Which orbitals give the best lower bound from a few operators: one C–N σ bond and two lone pairs of the molecule CNC=S with its N–C3 bond stretched to 2.30 Å

The molecule C₂H₅NS (SMILES CNC=S, with its heavy atoms numbered from the left), with its N–C3 bond stretched from 1.33 to 2.30 Å. Its heavy atoms lie in the xy plane. We keep 6 electrons in 4 localized RHF/6-31G orbitals, and freeze the other 34. Filled in the mean field: 1 = p(S), 2 = σ(N–C3), 3 = pz(N). Empty: 4 = σ*(N–C3).

Let a_p and b_p remove an up and a down electron from orbital p, and E_pq = a_p†a_q + b_p†b_q. Then H = Σ h_pq E_pq + ½ Σ (pq|rs) (E_pq E_rs − δ_qr E_ps) is defined by these rounded integrals, with h_pq = h_qp and (pq|rs) = (qp|rs) = (rs|pq). Any others are set to zero. That can drop small repulsion integrals, apart from their mean field, which we add to h. With that and the rounding, this H is only a model of the active space. Energies are in millihartree.
h11 = −1608, h22 = −2196, h33 = −2184, h44 = −1923, h12 = −2, h14 = −161, h24 = −246
(11|11) = 442, (11|22) = 222, (11|33) = 167, (11|44) = 257, (22|22) = 476, (22|33) = 430, (22|44) = 467, (33|33) = 640, (33|44) = 413, (44|44) = 494
(12|12) = 14, (14|14) = 38, (23|23) = 25, (24|24) = 164, (34|34) = 19
(11|12) = −16, (11|14) = −56, (11|24) = −44, (22|12) = 7, (22|14) = 68, (22|24) = 35, (33|12) = 41, (33|14) = 64, (33|24) = 160, (44|12) = −3, (44|14) = 65, (44|24) = 5
(12|24) = 43, (13|23) = 6, (13|34) = 5, (14|24) = 9, (23|34) = 20

E₀ is the lowest energy of this finite-basis H for 6 electrons with total spin 0. ⟨H⟩ is linear in the moments γ_pq = ⟨E_pq⟩ and Γ(pq|rs) = ⟨E_pq E_rs⟩ − δ_qr γ_ps, the spin-free one- and two-electron reduced density matrices (RDMs). As H is real, we can take the state to be real, with γ_pq = γ_qp and Γ(pq|rs) = Γ(rs|pq) = Γ(qp|sr). Minimizing ⟨H⟩ over all values of the moments that meet a chosen set of necessary conditions is a semidefinite program, and gives a lower bound (the variational 2-RDM method, or bootstrap).

Our operators are the excitations E_pq, the triplet excitations M_pq = √6 b_p†a_q, the singlet pairs S_pq = b_q a_p + b_p a_q, the triplet pairs T_pq = √6 a_q a_p, the hole pairs S† and T†, and c_p = √2 a_p and c†. The square roots only clear fractions. Averaging a state over all directions of its spin leaves γ and Γ unchanged, so we always do so, for trial states too. Then γ and Γ determine the averages of our operators' products. Normal ordering gives
⟨E_pq†E_rs⟩ = δ_pr γ_qs + Γ(qp|rs)
⟨M_pq†M_rs⟩ = 3δ_pr γ_qs − Γ(qp|rs) − 2Γ(qs|rp)
⟨S_pq†S_rs⟩ = Γ(pr|qs) + Γ(ps|qr)
For holes, add 2δ_pq w_rs + 2δ_rs w_pq − δ_ps w_rq − δ_rq w_ps to each Γ(pq|rs), where w = δ − γ.

The N-representability conditions that we impose are:
- Sum rules, two for the number of electrons and one for the total spin: Σ γ_pp = 6, Σ_r Γ(pq|rr) = 5γ_pq and Σ_r Γ(pr|rq) = −γ_pq.
- Box bounds: 0 ≤ γ_pp ≤ 2, 0 ≤ Γ(pp|qq) ≤ 4, and any other γ is within ±1 and Γ within ±2.
- ⟨A†A⟩ ≥ 0 for each single operator A above.
- The square O†O has ⟨O†O⟩ ≥ 0 for every real combination O of the operators in a chosen basis, so that their moment matrix ⟨A†B⟩ is positive semidefinite. It has a block for each type of operator, and the constant 1 counts as type E. Complete blocks give the P (S, T), Q (S†, T†) and G (E, M) conditions. With only two holes, Q alone would already be exact.

This H is small enough to diagonalize, so we do that first. To make a trial state, we take the main kets of the exact lowest state, and optimize and round their amplitudes. This trial state, which we don't normalize, gives an upper bound. In its kets, pq creates the singlet pair a_p†b_q† + a_q†b_p†, and pp creates a_p†b_p†.
ψ = 50|11 22 33⟩ − 13|11 33 44⟩ + 2|12 33 44⟩ − 2|22 33 44⟩ − |11 24 33⟩
Its energy is U ≈ −7264.723, and its correlation energy, counted from its first ket, is 45. The orbitals hold 1.99, 1.87, 2.00 and 0.14 electrons. By the gap we mean U minus the lower bound, and by a gain or loss a rise or fall of the lower bound. We also solve with complete blocks beforehand, and use that bound and E₀ to judge our progress and decide when to stop.

We start with these operators in the basis:
Complete blocks: T
The bound is then −10096.

A complete block is the same condition in any orbitals, but a few operators are not, and nor are the box bounds. We add up to 13 operators in these orbitals, and then start again in delocalized orbitals and atom-centred orbitals that span the same space. To set that budget, we made a first run in each set of orbitals, not shown here. Each could go past 9 operators while its gap was still large, but had to stop once it had 21 or more. They added 14, 21 and 13 respectively. We took the smallest number, but at least 9. At each step we look for single operators or small groups that would rule out the current minimizer, and shortlist them, mainly by cheap estimates that use ψ. We try each candidate by solving again, and keep the one that raises the bound most per operator. Those that we show or work through are picked afterwards: the winner, and a sample that favours large gains and violations. Choices are made before rounding, and ties or very near ties are broken arbitrarily. Gains, losses and computed bounds follow from the rounded gaps, so a very small gain or loss shows as zero. Moments, matrix entries, weights and other diagnostics are each rounded from unrounded values, so they can disagree in the last digits, or show as zero when small. Numbers are computed in floating point unless they are called proved. Proved bounds are rounded outwards, and the windows between them come from the printed numbers, as do percentages. By the minimizer we mean the optimal moments, taken near their analytic centre if they aren't unique.

The dual solution is a certificate: it writes ⟨H⟩ as the bound plus nonnegative terms, such as weighted squares. A term's slack is its value in ψ, so the slacks add up to the gap and show where the bound, or ψ, falls short. In a tight certificate, an operator's square can therefore have a large weight only if the operator nearly annihilates ψ. A certificate's split into squares isn't unique, so squares that we quote in different places can come from different splits.

Step 1. The gap is 2831. We try 22 candidates, and show 12.
Terms with most slack, taking at most one from each block: 242(2 − Γ(11|14)) has 484; 226(2 + Γ(24|33)) has 440.
(a) The minimizer has Γ(11|14) = 2 (0.00 in ψ; coefficient −112 in ⟨H⟩, counting every term with this moment), γ11 = 2, γ14 = −0.32, γ44 = 0.21, Γ(11|11) = 2, Γ(11|44) = 0.42 and Γ(14|41) = −0.21. For O = M11 + M14,
⟨O†O⟩ = [3γ11 − 3Γ(11|11)] + [3γ44 − 2Γ(11|44) − Γ(14|41)] + 2[3γ14 − 3Γ(11|14)] = 0.00 + 0.00 − 13.92 = −13.92, against less than 0.1 in ψ.
Adding M11 and M14 would constrain Γ(11|14), whose box-bound term has slack 484. They gain 540.
(b) The minimizer has Γ(24|33) = −2 (−0.06 in ψ; coefficient 320 in ⟨H⟩), Γ(23|34) = −2 (0.03 in ψ; coefficient 40 in ⟨H⟩), γ22 = 1.79, γ24 = 0.31, Γ(22|33) = 3.58, Γ(23|32) = −1.79, Γ(33|44) = 0.42 and Γ(34|43) = −0.21. For O = M32 − M34,
⟨O†O⟩ = [3γ22 − 2Γ(22|33) − Γ(23|32)] + [3γ44 − 2Γ(33|44) − Γ(34|43)] − 2[3γ24 − Γ(23|34) − 2Γ(24|33)] = 0.00 + 0.00 − 13.86 = −13.86, against 0 in ψ.
Adding M32 and M34 would constrain Γ(24|33) and Γ(23|34), whose box-bound terms have slack 440 + 129 = 569. They gain 552.
(c) For O = S34 + 0.8 S23,
⟨O†O⟩ = [Γ(33|44) + Γ(34|43)] + 0.64[Γ(22|33) + Γ(23|32)] + 1.6[Γ(23|34) + Γ(24|33)] = 0.21 + 1.15 − 6.40 = −5.04, against 1.3 in ψ.
Adding S23 and S34 would constrain Γ(24|33) and Γ(23|34), whose box-bound terms have slack 440 + 129 = 569. They gain 349.
Gains from other candidates: E21, E24 and E42 → 488; E24 and E42 → 190; M11 and M12 → 92; M11, M12 and M14 → 674; M11 and M41 → 378; M23 and M43 → 324; M33 and M42 → 235; S11† and S14† → 546; S23† and S34† → 512.
We keep M32 and M34. Since M32 puts an electron into the nearly full pz(N), it nearly annihilates ψ, and its square averages to about 0 there. The new certificate has M32 in the square of M32 − M34, with weight 55, and its cross terms with M32 supply 221 of the coefficient 320 of Γ(24|33) in ⟨H⟩.

Step 2. The gap is 2279. We try 22 candidates, and show 11.
(a) The minimizer has Γ(11|14) = 2 (0.00 in ψ; coefficient −112 in ⟨H⟩). For A = S11† and B = S14†,
⟨A†A⟩ = 4 − 4γ11 + 2Γ(11|11) = 0
⟨A†B⟩ = −2γ14 + 2Γ(11|14) = 4.15, ⟨B†B⟩ = 2 − γ11 − γ44 + Γ(11|44) + Γ(14|41) = 0
So O = A − B has ⟨O†O⟩ = −8.3, against 0.01 in ψ.
Adding S11† and S14† would constrain Γ(11|14), whose box-bound term has slack 484. They gain 511.
(b) The minimizer has Γ(12|24) = −2 (0.00 in ψ; coefficient 86 in ⟨H⟩), Γ(12|42) = −2 (0.00 in ψ; coefficient 86 in ⟨H⟩), Γ(24|42) = −1.61 (−0.01 in ψ; coefficient 164 in ⟨H⟩), γ11 = 1.69, γ14 = −0.08, γ22 = 2, γ44 = 1.61, Γ(12|21) = −1.69 and Γ(24|24) = −2. For O = E21 + E24 + 0.9 E42,
⟨O†O⟩ = [γ11 + Γ(12|21)] + [γ44 + Γ(24|42)] + 0.81[γ22 + Γ(24|42)] + 2[γ14 + Γ(12|24)] + 1.8Γ(12|42) + 1.8Γ(24|24) = 0.00 + 0.00 + 0.32 − 4.16 − 3.60 − 3.60 = −11.04, against 0.9 in ψ.
Adding E21, E24 and E42 would constrain Γ(24|24), Γ(12|42) and Γ(12|24), whose box-bound terms have slack 249 + 172 + 58 = 479. They gain 492.
Gains from other candidates: E24 and E42 → 282; M12, M22 and M42 → 241; M13 → 44; M23 → 123; M31 → 46; S11 and S14 → 164; S13† and S23† → 108; S22† and S24† → 116; S22†, S24† and S33† → 242.
We keep S11† and S14†. Since S11† puts an electron into the nearly full p(S), it nearly annihilates ψ, and its square averages to only 0.0060 there. The new certificate has S11† in the square of S11† − 0.52 S14†, with weight 121.

Step 3. The gap is 1768. We try 22 candidates, and show 9.
Terms with most slack: 164(2 + Γ(24|24)) has 249; 119(2 − Γ(11|24)) has 245; 86(2 + Γ(12|42)) has 172.
(a) The minimizer has Γ(12|12) = −2 (0.02 in ψ; coefficient 14 in ⟨H⟩), γ11 = 1.66, γ22 = 2, Γ(11|11) = 1.32 and Γ(22|22) = 2. For O = S11† + S22†,
⟨O†O⟩ = [4 − 4γ11 + 2Γ(11|11)] + [4 − 4γ22 + 2Γ(22|22)] + 4Γ(12|12) = 0.00 + 0.00 − 8.00 = −8.00, against 0.34 in ψ.
Adding S22† would constrain Γ(12|42) and Γ(12|12), whose box-bound terms have slack 172 + 28 = 200. It gains 200.
(b) The minimizer has Γ(23|23) = −2 (0.00 in ψ; coefficient 25 in ⟨H⟩), Γ(34|34) = −2 (0.00 in ψ; coefficient 19 in ⟨H⟩), Γ(24|24) = −2 (−0.48 in ψ; coefficient 164 in ⟨H⟩), γ33 = 0.70, γ44 = 1.64, Γ(33|33) = 0.36 and Γ(44|44) = 1.64. For O = S22† + 0.9 S33† + 0.9 S44†,
⟨O†O⟩ = [4 − 4γ22 + 2Γ(22|22)] + 0.81[4 − 4γ33 + 2Γ(33|33)] + 0.81[4 − 4γ44 + 2Γ(44|44)] + 3.6Γ(23|23) + 3.6Γ(24|24) + 3.24Γ(34|34) = 0.00 + 1.56 + 0.58 − 7.20 − 7.20 − 6.48 = −18.74, against 1.5 in ψ.
Adding S22†, S33† and S44† would constrain Γ(24|24), Γ(12|42), Γ(14|14), Γ(23|23) and 4 more, whose box-bound terms have slack 249 + 172 + 73 + 50 + 102 = 646. They gain 703, and separately they gain 200, 19 and 92.
(c) The minimizer has Γ(12|24) = −2 (0.00 in ψ; coefficient 86 in ⟨H⟩), Γ(12|42) = −2 (0.00 in ψ; coefficient 86 in ⟨H⟩), γ14 = −0.02, Γ(12|21) = −1.66 and Γ(24|42) = −1.64. For O = E21 + E24 + 0.9 E12,
⟨O†O⟩ = [γ11 + Γ(12|21)] + [γ44 + Γ(24|42)] + 0.81[γ22 + Γ(12|21)] + 2[γ14 + Γ(12|24)] + 1.8Γ(12|12) + 1.8Γ(12|42) = 0.00 + 0.00 + 0.28 − 4.04 − 3.60 − 3.60 = −10.96, against 0.3 in ψ.
Adding E12, E21 and E24 would constrain Γ(12|42), Γ(12|24) and Γ(12|12), whose box-bound terms have slack 172 + 131 + 28 = 331. They gain 350.
Gains from other candidates: E21, E24 and E42 → 600; M13 → 42; M22 and M24 → 105; M23 → 123; M31 → 74; S12† → 129.
We keep S22†, S33† and S44†. To see why S22† and S44† go together, note that S22†|11 33 44⟩ = S44†|11 22 33⟩. These kets have amplitudes −13 and 50 in ψ, so they cancel in S22† + 0.26 S44†. Its square averages to 0 in ψ, against 0.25 for S22† alone. The new certificate has S44† in the square of S22† + 0.51 S44† + 0.23 S11† + 0.12 S33† + …, with weight 81, and its cross terms with S44† supply all of the coefficient 164 of Γ(24|24) in ⟨H⟩.

In tables, O combines the new operators, and perhaps some already in the basis, so that its square has a negative average at the minimizer.

Step 4. The gap is 1065. We try 22 candidates, and show 8.
Terms with most slack: 115(2 − Γ(11|24)) has 236; 75(2 + Γ(12|33)) has 147.
The off-diagonal moments that lower the minimizer's energy most, relative to ψ, are Γ(24|33) = −1.27 (−0.06 in ψ; coefficient 320 in ⟨H⟩), Γ(14|22) = −2 (0.00 in ψ; coefficient 136 in ⟨H⟩) and Γ(11|24) = 2 (−0.06 in ψ; coefficient −88 in ⟨H⟩).
add | O | ⟨O†O⟩ | in ψ | gain
E11, E21, E24 | E21 + E24 − 0.6 E11 | −7.3 | 1.8 | 305
E23, E34 | E23 + 0.8 E34 | −2.5 | 0.13 | 65
M13, M23 | M13 − M23 | −12 | 0.3 | 216
M31 | M31 − M32 | −9.5 | 0 | 85
M43 | M32 − M43 | −6.8 | 5.6 | 46
S12, S24, S33 | S24 + 0.9 S12 + 0.9 S33 | −17 | 4.8 | 136
S12† | S12† + 0.7 S33† + 0.7 S44† | −11 | 1.6 | 182
S24† | S22† + S24† | −8.3 | 0.21 | 204
We keep S24†, which puts a singlet pair into σ(N–C3) and σ*(N–C3). The new certificate has S24† in the square of S24† + 0.07 S22† + 0.05 S33† + …, with weight 195, and its cross terms with S24† supply 54 of the coefficient 70 of Γ(22|24) in ⟨H⟩.

Steps 5 to 7, showing only what we keep:
step | gap | add | O | ⟨O†O⟩ | in ψ | gain
5 | 861 | S12† | S12† + S24† | −7.9 | <0.01 | 409
6 | 452 | T12†, T14†, T24† | T14† − 0.8 T12† − 0.6 T24† | −6.0 | 0 | 409
7 | 42.7 | M43 | M34 − 0.6 M32 − 0.5 M43 | −1.1 | 1.4 | 10.4

With 13 operators added, the bound is −7297.0 and the gap is 32.3.

The sum-of-squares certificate for the conditions that we chose, rounded to rational numbers and verified in exact arithmetic, proves E₀ ≥ −7297.1. These are some of its main squares:
weight | operator | slack
265 | S12† − 0.14 S14† − 0.12 S11† + 0.08 S24† + … | 0.01
238 | S11† − 0.28 S14† + 0.04 S44† + … | 0.001
220 | S24† − 0.08 S14† + 0.06 S33† − 0.06 S44† + … | 1.6
Note that S11†|22 33 44⟩ = S44†|11 22 33⟩. These kets have amplitudes −2 and 50 in ψ, so they cancel in S11† + 0.04 S44†. Its square averages to 0 in ψ, against 0.0060 for S11† alone.

With the trial state, we have proved −7297.1 ≤ E₀ ≤ −7264.7, a window of 32.4, or 72% of ψ's correlation energy. Our earlier diagonalization gave E₀ ≈ −7265.2, so the lower bound is off by 31.9 and the upper by 0.5.

Now take delocalized orbitals. In terms of the first set of orbitals χ, they are:
1 = p(S) − σ(N–C3) ≈ 0.56χ1 − 0.83χ2
2 = pz(N) ≈ χ3
3 = p(S) + σ(N–C3) ≈ 0.83χ1 + 0.56χ2
4 = σ*(N–C3) ≈ χ4
The integrals are rounded afresh, so E₀ may change a little:
h11 = −2007, h22 = −2183, h33 = −1795, h44 = −1923, h13 = 275, h14 = 112, h34 = −272
(11|11) = 375, (11|22) = 309, (11|33) = 321, (11|44) = 402, (22|22) = 640, (22|33) = 288, (22|44) = 413, (33|33) = 345, (33|44) = 321, (44|44) = 494
(12|12) = 12, (13|13) = 113, (14|14) = 116, (23|23) = 14, (24|24) = 19, (34|34) = 86
(11|13) = −34, (11|14) = 41, (11|34) = 6, (22|13) = −137, (22|14) = −96, (22|34) = 143, (33|13) = 21, (33|14) = −26, (44|13) = −97, (44|14) = 33, (44|34) = 56
(12|23) = −13, (12|24) = −14, (13|14) = 11, (13|34) = −78, (14|34) = −62, (23|24) = 15

As before, we first diagonalize H, solve with complete blocks, and make a trial state:
ψ = 50|11 22 33⟩ − 8|22 33 44⟩ − 7|11 22 44⟩ − 6|13 22 44⟩ − |11 22 34⟩
Its energy is U ≈ −7261.073, and its correlation energy, counted from its first ket, is 45. The orbitals hold 1.93, 2.00, 1.94 and 0.14 electrons, each rounded separately.

With the same starting basis, the bound is −11845.

Step 1. The gap is 4584. We try 22 candidates, and show 7.
Terms with most slack: 196(2 − Γ(13|34)) has 390; 177(2 + Γ(22|34)) has 342; 156(2 − Γ(13|43)) has 312.
Off the diagonal, the energy is lowered most by Γ(22|34) = −2 (−0.06 in ψ; coefficient 286 in ⟨H⟩), Γ(13|22) = 2 (0.13 in ψ; coefficient −274 in ⟨H⟩), Γ(14|22) = 2 (−0.01 in ψ; coefficient −192 in ⟨H⟩) and Γ(13|44) = 2 (0.13 in ψ; coefficient −194 in ⟨H⟩).
add | O | ⟨O†O⟩ | in ψ | gain
E14, E31, E34, E43 | E14 + E31 − E34 − 0.8 E43 | −20 | 0.8 | 1366
M13, M44 | M13 + M44 | −12 | 0.1 | 493
M14, M31, M33 | M14 − M31 + M33 | −36 | 0.2 | 917
M14, M31, M33, M44 | M14 − M31 + 0.8 M33 − 0.8 M44 | −50 | 0.2 | 1174
M14, M31, M44 | M14 − M31 − M44 | −36 | 0.3 | 799
M31, M33 | M31 − M33 | −12 | <0.1 | 454
S14, S34 | S14 − S34 | −7.8 | 0.01 | 385
We keep E14, E31, E34 and E43.

Step 2. The gap is 3218. We try 23 candidates, and show 8.
Terms with most slack: 177(2 + Γ(22|34)) has 342; 166(2 − Γ(12|24)) has 331; 171(2 − Γ(13|22)) has 319.
(a) The minimizer has Γ(14|22) = 2 (−0.01 in ψ; coefficient −192 in ⟨H⟩) and Γ(12|24) = 2 (0.00 in ψ; coefficient −28 in ⟨H⟩). For A = S12† and B = S24†,
⟨A†A⟩ = 2 − γ11 − γ22 + Γ(11|22) + Γ(12|21) = 0
⟨A†B⟩ = −γ14 + Γ(12|24) + Γ(14|22) = 4.22, ⟨B†B⟩ = 2 − γ22 − γ44 + Γ(22|44) + Γ(24|42) = 0
So O = A − B has ⟨O†O⟩ = −8.4, against 0 in ψ.
Adding S12† and S24† would constrain Γ(12|24) and Γ(14|22), whose box-bound terms have slack 331 + 241 = 572. They gain 601.
(b) The minimizer has Γ(14|22) = 2 (−0.01 in ψ; coefficient −192 in ⟨H⟩), Γ(12|24) = 2 (0.00 in ψ; coefficient −28 in ⟨H⟩), Γ(11|22) = 3.60, Γ(12|21) = −1.80, Γ(22|44) = 2.06 and Γ(24|42) = −1.03. For O = S24 − 0.9 S12,
⟨O†O⟩ = [Γ(22|44) + Γ(24|42)] + 0.81[Γ(11|22) + Γ(12|21)] − 1.8[Γ(12|24) + Γ(14|22)] = 1.03 + 1.46 − 7.20 = −4.71, against 1.7 in ψ.
Adding S12 and S24 would constrain Γ(12|24) and Γ(14|22), whose box-bound terms have slack 331 + 241 = 572. They gain 314.
(c) The minimizer has Γ(13|22) = 2 (0.13 in ψ; coefficient −274 in ⟨H⟩) and Γ(13|34) = 1.41 (0.01 in ψ; coefficient −156 in ⟨H⟩). For A = E31, B = E34 and C = E22,
⟨A†A⟩ = γ11 + Γ(13|31) = 0.86
⟨A†B⟩ = γ14 + Γ(13|34) = 1.19, ⟨B†B⟩ = γ44 + Γ(34|43) = 1.63
⟨A†C⟩ = Γ(13|22) = 2, ⟨B†C⟩ = Γ(22|34) = −2, ⟨C†C⟩ = γ22 + Γ(22|22) = 4
So O = A − 0.8B − 0.7C has ⟨O†O⟩ = −3.1, against 1.8 in ψ.
Adding E22 would constrain Γ(22|34), Γ(13|22) and Γ(14|22), whose box-bound terms have slack 342 + 319 + 241 = 902. It gains 793.
Gains from other candidates: M13 and M22 → 180; M21 and M24 → 514; M22 and M34 → 91; M22, M34 and M43 → 143; M23 and M24 → 357.
We keep E22, which counts the electrons in pz(N).

Step 3. The gap is 2425. We try 23 candidates, and show 10.
Off the diagonal, the energy is lowered most by γ34 = 0.68 (−0.03 in ψ; coefficient −544 in ⟨H⟩), Γ(13|44) = 2 (0.13 in ψ; coefficient −194 in ⟨H⟩), Γ(13|13) = −2 (0.04 in ψ; coefficient 113 in ⟨H⟩) and Γ(13|34) = 1.48 (0.01 in ψ; coefficient −156 in ⟨H⟩).
add | O | ⟨O†O⟩ | in ψ | gain
1 | E14 − 0.7 E34 − 0.6 E22 + 1.2 | −3.1 | 0.20 | 583
E11 | E14 + 0.9 E11 − 0.6 E22 | −4.4 | 0.45 | 525
E33 | E33 − 0.9 E34 + 0.8 E31 | −6.1 | 4.2 | 635
M12, M21 | M21 − 0.9 M12 | −10 | 0.2 | 24
M13, M33 | M13 − 0.8 M33 | −7.5 | 0.37 | 193
M14, M22 | M14 + M22 | −8.8 | 0.22 | 322
M14, M41 | M14 − 0.8 M41 | −7.9 | 2.4 | 193
S11, S44 | S44 + 0.7 S11 | −3.8 | 1.3 | 138
S12†, S24† | S12† − S24† | −6.0 | 0 | 325
S13†, S33† | S13† + S33† | −7.9 | <0.01 | 254
We keep E33, which counts the electrons in p(S) + σ(N–C3). Note that E33|11 22 33⟩ = E22|11 22 33⟩. So this ket of ψ is annihilated by E33 − E22. Its square averages to 0.10 in ψ, against 3.8 for E33 alone. The new certificate has E33 in the square of E33 + 0.81 E31 − 0.74 E34 − 0.71 E22 + …, with weight 95, and its cross terms with E33 supply 153 of the coefficient 550 of γ13 in ⟨H⟩.

Step 4. The gap is 1790. We try 22 candidates, and show 6.
Slack in each block or other part of the certificate, leaving out any that rounds to zero: box bounds 1430, single operators 148, E 207, T 5.
Terms with most slack: 168(2 − Γ(12|24)) has 336; 113(2 + Γ(13|13)) has 231; 116(2 + Γ(14|14)) has 197.
Off the diagonal, the energy is lowered most by Γ(13|44) = 2 (0.13 in ψ; coefficient −194 in ⟨H⟩), γ34 = 0.61 (−0.03 in ψ; coefficient −544 in ⟨H⟩) and Γ(13|13) = −2 (0.04 in ψ; coefficient 113 in ⟨H⟩).
add | O | ⟨O†O⟩ | in ψ | gain
1 | E14 − 0.6 E22 − 0.5 E34 + 1.1 | −2.2 | 0.17 | 556
E11 | E14 + 0.9 E11 − 0.6 E22 | −4.5 | 0.45 | 525
M11, M13, M14 | M11 − 0.9 M13 − 0.8 M14 | −22 | 0.1 | 233
M14, M22 | M14 + M22 | −9.4 | 0.22 | 306
M21, M24 | M21 + M24 | −9.4 | 0 | 328
S11†, S13† | S11† + S13† | −8.6 | 0.01 | 107
We keep the constant.

Steps 5 to 8, showing only what we keep:
step | gap | add | O | ⟨O†O⟩ | in ψ | gain
5 | 1234 | E11 | E31 + 0.8 E11 − 0.6 E22 | −3.0 | 0.17 | 397
6 | 837 | E13 | E13 + 0.8 E31 − 0.5 E11 | −4.6 | 1.1 | 331
7 | 506 | E41 | E14 + 0.7 E41 | −1.7 | 0.57 | 209
8 | 297.1 | M12, M23, M24 | M12 + 0.7 M23 + 0.7 M24 | −16 | 0.2 | 108.1

With 13 operators added, the bound is −7450.1 and the gap is 189.0.

The sum-of-squares certificate for the conditions that we chose, rounded to rational numbers and verified in exact arithmetic, proves E₀ ≥ −7450.1. These are some of its main squares:
weight | operator | slack
200 | E14 − 0.55 E22 − 0.3 E33 + 1.59 + … | 7
115 | E34 − 0.52 E13 − 0.49 E33 + 1.2 + … | 8
58 | E31 + 0.91 E33 + 0.6 E13 − 1.91 + … | 10

With the trial state, we have proved −7450.1 ≤ E₀ ≤ −7261.0, a window of 189.1, or 4.2 times ψ's correlation energy. Our earlier diagonalization gave E₀ ≈ −7261.4, so the lower bound is off by 188.7 and the upper by 0.4.

Now take atom-centred orbitals. In terms of the first set of orbitals χ, they are:
1 = p(S) ≈ 0.96χ1 − 0.28χ4
2 = sp(N→C3) ≈ 0.18χ1 + 0.74χ2 + 0.65χ4
3 = sp(C3→N) ≈ −0.22χ1 + 0.67χ2 − 0.71χ4
4 = pz(N) ≈ χ3
The integrals are rounded afresh, so E₀ may change a little:
h11 = −1544, h22 = −2335, h33 = −1848, h44 = −2183, h12 = 8, h13 = 78, h23 = −83
(11|11) = 476, (11|22) = 165, (11|33) = 261, (11|44) = 152, (22|22) = 708, (22|33) = 317, (22|44) = 594, (33|33) = 633, (33|44) = 265, (44|44) = 640
(13|13) = 3, (23|23) = 8, (24|24) = 43, (34|34) = 2
(11|12) = −4, (11|13) = −5, (11|23) = −4, (22|12) = −10, (22|13) = 7, (22|23) = −16, (33|13) = 5, (33|23) = −15, (44|12) = −8, (44|13) = 6, (44|23) = −15

As before, we first diagonalize H, solve with complete blocks, and make a trial state:
ψ = 50|11 23 44⟩ + 31|11 22 44⟩ + 25|11 33 44⟩ + 18|12 33 44⟩ − 14|13 22 44⟩ + 3|22 33 44⟩
Its energy is U ≈ −7259.390, and its correlation energy, counted from the determinant of its most occupied natural orbitals, is 46. The orbitals hold 1.86, 1.10, 1.04 and 2.00 electrons.

With the same starting basis, the bound is −7696.

Step 1. The gap is 437. We try 22 candidates, and show 8.
Terms with most slack: 43(2 + Γ(24|24)) has 86; the square of S33† with weight 98 has 49; the square of T34 − 0.63 T24 + 0.23 T14 with weight 42 has 39.
Off the diagonal, the energy is lowered most by Γ(24|24) = −2 (0.00 in ψ; coefficient 43 in ⟨H⟩), γ13 = −0.80 (−0.36 in ψ; coefficient 156 in ⟨H⟩), Γ(22|23) = 2 (0.47 in ψ; coefficient −32 in ⟨H⟩) and Γ(12|22) = 2 (0.20 in ψ; coefficient −20 in ⟨H⟩).
add | O | ⟨O†O⟩ | in ψ | gain
E24, E42 | E42 + 0.8 E24 | −2.5 | 0.58 | 68
M11, M13 | M11 + M13 | −17 | 0.6 | 53
M11, M13, M23 | M11 + M13 − 0.6 M23 | −24 | 1.1 | 89
M24, M42 | M42 − 0.8 M24 | −7.5 | 1.7 | 68
S13, S33 | S33 + 0.9 S13 | −6.4 | 0.60 | 39
S22, S44 | S22 + 0.7 S44 | −3.3 | 2.7 | 47
S22†, S33†, S44† | S22† + S33† + S44† | −24 | 1.6 | 106
S22†, S44† | S22† + S44† | −8.0 | 0.33 | 86
We keep S22† and S44†.

Step 2. The gap is 351. We try 22 candidates, and show 8.
Slack by part: box bounds 206, single operators 83, S† 11, T 51.
add | O | ⟨O†O⟩ | in ψ | gain
E13, E33 | E13 + 0.8 E33 | −2.6 | 0.68 | 39
M11, M13 | M11 + M13 | −17 | 0.6 | 53
M11, M23 | M11 − M23 | −5.5 | 0.76 | 25
M13, M33 | M13 − 0.8 M33 | −7.7 | 0.43 | 39
S13, S33 | S33 + 0.9 S13 | −6.4 | 0.60 | 39
S12† | S12† − S22† | −10 | 1.0 | 28
S33† | S22† + S33† | −8.0 | 1.6 | 20
c1†, c3† | c1† − 0.6 c3† | −0.60 | 0.051 | 76
We keep c1† and c3†. The operator c3† − 2.7 c1† puts an electron into the combination of orbitals φ3 − 2.7φ1 (where φ_p is orbital p), which already holds 2.00 electrons. So its square averages to only 0.022 in ψ, against 1.0 for c3† alone. The new certificate has c3† in the square of c1† − 0.38 c3†, with weight 207, and its cross terms with c3† supply all of the coefficient 156 of γ13 in ⟨H⟩.

Step 3. The gap is 274.5. We try 22 candidates, and show 8.
Terms with most slack: 20(2 − Γ(11|13)) has 47; the square of S33† with weight 71 has 36; the square of T24 − T34 − 0.16 T14 with weight 26 has 29.
Off the diagonal, the energy is lowered most by Γ(22|23) = 2 (0.47 in ψ; coefficient −32 in ⟨H⟩), Γ(12|22) = 2 (0.20 in ψ; coefficient −20 in ⟨H⟩) and γ23 = 0.99 (0.80 in ψ; coefficient −166 in ⟨H⟩).
add | O | ⟨O†O⟩ | in ψ | gain
E12, E13 | E13 + 0.9 E12 | −1.5 | 0.25 | 18.0
E21, E31 | E21 + E31 | −2.1 | 0.27 | 22.8
M11, M12, M13 | M11 − 0.8 M12 + 0.8 M13 | −25 | 0.3 | 82.9
M11, M13 | M11 + M13 | −13 | 0.6 | 45.2
M11, M32 | M11 − M32 | −5.4 | 0.92 | 17.5
M12, M22 | M12 + 0.8 M22 | −7.9 | 0.63 | 22.2
S12† | S12† − S22† | −6.6 | 1.0 | 20.1
S33† | S22† + S33† | −8.0 | 1.6 | 20.0
We keep M11, M12 and M13.

Step 4. The gap is 191.6. We try 22 candidates, and show 11.
Terms with most slack: the square of S33† with weight 74 has 37; 16(2 + Γ(13|32)) has 24; the square of T34 − 0.95 T24 + 0.21 T14 with weight 23 has 22.
(a) The minimizer has Γ(23|23) = −2 (0.20 in ψ; coefficient 8 in ⟨H⟩). For A = M32, B = M23 and C = M31,
⟨A†A⟩ = 3γ22 − 2Γ(22|33) − Γ(23|32) = 0.83
⟨A†B⟩ = −3Γ(23|23) = 6, ⟨B†B⟩ = 3γ33 − 2Γ(22|33) − Γ(23|32) = 0.29
⟨A†C⟩ = 3γ12 − 2Γ(12|33) − Γ(13|32) = 3.62, ⟨B†C⟩ = −3Γ(13|23) = 0, ⟨C†C⟩ = 3γ11 − 2Γ(11|33) − Γ(13|31) = 2.61
So O = A − 0.9B − 0.4C has ⟨O†O⟩ = −12, against 2.9 in ψ.
Adding M23, M31 and M32 would constrain Γ(13|32), Γ(23|23), Γ(11|23), Γ(13|13) and Γ(13|22), whose box-bound terms have slack 24 + 18 + 15 + 6 + 3 = 66. They gain 38.7, and separately they gain 12.0, 6.5 and 4.6.
(b) The minimizer has Γ(13|33) = 2 (−0.25 in ψ; coefficient 10 in ⟨H⟩), γ33 = 1.13, Γ(11|33) = 2, Γ(13|31) = −1 and Γ(33|33) = 0.26. For O = M13 + 0.8 M33,
⟨O†O⟩ = [3γ33 − 2Γ(11|33) − Γ(13|31)] + 0.64[3γ33 − 3Γ(33|33)] − 4.8Γ(13|33) = 0.39 + 1.67 − 9.60 = −7.54, against 2.8 in ψ.
Adding M33 would constrain Γ(13|32) and Γ(13|33), whose box-bound terms have slack 24 + 4 = 28. It gains 22.3.
(c) The minimizer has Γ(23|23) = −2 (0.20 in ψ; coefficient 8 in ⟨H⟩), γ22 = 1.31 and Γ(22|22) = 0.62. For O = S22† + S33†,
⟨O†O⟩ = [4 − 4γ22 + 2Γ(22|22)] + [4 − 4γ33 + 2Γ(33|33)] + 4Γ(23|23) = 0.00 + 0.00 − 8.00 = −8.00, against 1.6 in ψ.
Adding S33† would constrain Γ(23|23) and Γ(34|34), whose box-bound terms have slack 18 + 4 = 22. It gains 20.0.
Gains from other candidates: E13, E22 and E31 → 11.2; E13 and E23 → 27.3; M21 → 1.8; M22 → 9.2; M44 → 5.3; S12 and S22 → 5.3; S12, S22 and S23 → 10.7; S22 and S33 → 12.4.
We keep M33, which flips the spin in sp(C3→N). Note that M12|13 22 44⟩ = −M33|11 23 44⟩. These kets have amplitudes −14 and 50 in ψ, so they cancel in M12 − 0.28 M33. Its square averages to 0.019 in ψ, against 0.16 for M12 alone. The new certificate has M33 in the square of M12 − 0.38 M33 + 0.14 M11 − 0.1 M13, with weight 8.7, and its cross terms with M33 supply 1.8 of the coefficient 3 of Γ(13|31) in ⟨H⟩.

Steps 5 to 8, showing only what we keep:
step | gap | add | O | ⟨O†O⟩ | in ψ | gain
5 | 169.3 | M23, M32 | M23 − 0.9 M32 | −10 | 2.6 | 41.8
6 | 127.5 | M22 | M12 + 0.9 M22 | −10 | 0.9 | 64.7
7 | 62.8 | S33† | S33† + S44† | −8.0 | 0.50 | 40.4
8 | 22.38 | M31 | M13 − 0.8 M31 | −7.6 | 2.1 | 17.03

With 13 operators added, the bound is −7264.74 and the gap is 5.35.

The sum-of-squares certificate for the conditions that we chose, rounded to rational numbers and verified in exact arithmetic, proves E₀ ≥ −7264.75. These are some of its main squares:
weight | operator | slack
136 | c1† − 0.42 c3† | 0.7
78 | S22† − 0.77 S33† | 0.1
51 | M11 + 0.78 M22 + 0.77 M32 − 0.7 M23 + … | 1.2

With the trial state, we have proved −7264.75 ≤ E₀ ≤ −7259.39, a window of 5.36, or 12% of ψ's correlation energy. Our earlier diagonalization gave E₀ ≈ −7259.72, so the lower bound is off by 5.03 and the upper by 0.33.

Each set of orbitals has its own trial state, and complete blocks would leave them gaps of 0.439, 0.369 and 0.329. So to compare them, we give how far each gap is above that:
operators added, at most | localized orbitals | delocalized orbitals | atom-centred orbitals
0 | 2831 | 4584 | 437
3 | 2279 | 4584 | 351
5 | 1768 | 2425 | 274.2
8 | 861 | 837 | 169.0
10 | 452 | 296.7 | 127.2
13 | 31.9 | 188.6 | 5.02